The Neumann gap of a polyomino of 13 squares

· · · A · B · ·
C · D E F G H I
J K L · · · · ·
· M · · · · · ·

With ∂ψ/∂n = 0 on the boundary of these 13 unit squares, the continuum −∇² has λ₁ = 0. Bound λ₂. How good are the upper bounds from its area and moments?

Bounds are rounded outwards (lower ones down, upper ones up). Widths and ratios come from the printed bounds.

Let m be the mean of ψ on a square. Over adjacent pairs, Σ(m − m′)² ≤ ∫|∇ψ|², and the variance within the squares is at most ∫|∇ψ|²/π². Adding the variances between and within them gives 1/λ₂ ≤ 1/a + 1/π², where a is the gap of the squares' graph Laplacian.

The graph is a tree. Join every pair of squares by its path. By Cauchy–Schwarz, 13/a is at most the largest total length of the paths through one link.

link | smaller side | sizes | each side's summed distances to it | total length
DE | CDJKLM | 6, 7 | 13, 14 | 6×7 + 7×13 + 6×14 = 217
DL | CJKLM | 5, 8 | 8, 21 | 5×8 + 8×8 + 5×21 = 209
EF | BFGHI | 5, 8 | 8, 20 | 5×8 + 8×8 + 5×20 = 204
KL | CJKM | 4, 9 | 4, 29 | 4×9 + 9×4 + 4×29 = 188
FG | BGHI | 4, 9 | 4, 28 | 4×9 + 9×4 + 4×28 = 184
JK | CJ | 2, 11 | 1, 39 | 2×11 + 11×1 + 2×39 = 111
GH | HI | 2, 11 | 1, 38 | 2×11 + 11×1 + 2×38 = 109
CJ | C | 1, 12 | 0, 50 | 12 + 50 = 62
HI | I | 1, 12 | 0, 49 | 12 + 49 = 61
KM | M | 1, 12 | 0, 41 | 12 + 41 = 53
BG | B | 1, 12 | 0, 40 | 12 + 40 = 52
AE | A | 1, 12 | 0, 32 | 12 + 32 = 44

So a ≥ 13/217 and λ₂ ≥ 0.0595. The Laplacian has the diagonal (1, 1, 1, 2, 3, 2, 3, 2, 1, 2, 3, 2, 1). With 0.0794 taken off it, the pivots are 0.921, 0.921, 0.921, 1.92, 1.31, 1.16, 0.972, 0.892, −0.201, 0.834, 1.72, 0.993, 0.00027. Only I's is negative, so a > 0.0794 and λ₂ ≥ 0.0787. From above, try a bilinear ψ with these corner values:

  ·   ·   ·   1   0  18  17   ·   ·
−20 −20  −6  −2   3  14  18  23  24
−20 −18 −11  −6   5  13  19  23  24
−19 −17 −14 −11   ·   ·   ·   ·   ·
  · −16 −17   ·   ·   ·   ·   ·   ·

Summed from A to M, ∫|∇ψ|² = (60 + 52 + 16 + 244 + 426 + 552 + 154 + 124 + 6 + 30 + 172 + 196 + 28)/6 = 1030/3, ∫ψ² = (30 + 10120 + 13696 + 1528 + 204 + 3030 + 9292 + 15562 + 19884 + 12336 + 8182 + 4066 + 9226)/36 = 26789/9 and ∫ψ = 1/2. Without its mean, ψ gives λ₂ ≤ 0.116. On triangles of diameter h, Crouzeix–Raviart elements with Liu's correction, and conforming linear ones, give these lower and upper bounds:

h | edges | lower | upper | width/upper | time
1 | 92 | 0.089 | 0.118 | 25% | 8 ms
1/2 | 340 | 0.096 | 0.108 | 11% | 10 ms
1/4 | 1304 | 0.0996 | 0.1043 | 4.5% | 30 ms
1/8 | 5104 | 0.1009 | 0.1029 | 1.9% | 0.2 s (also bounding λ₃ to λ₆)

From the picture's lower left corner, the centroid is (7/2, 59/26), the variances of x and y are 757/156 and 1465/2028, and their covariance is 12/13. So 4x + y, less its mean, gives λ₂ ≤ 0.199, which is 1.9 times the table's 0.1029. The disc of equal area (Szegő–Weinberger) gives 1.8412²π/13 ≤ 0.820, or 8.0 times.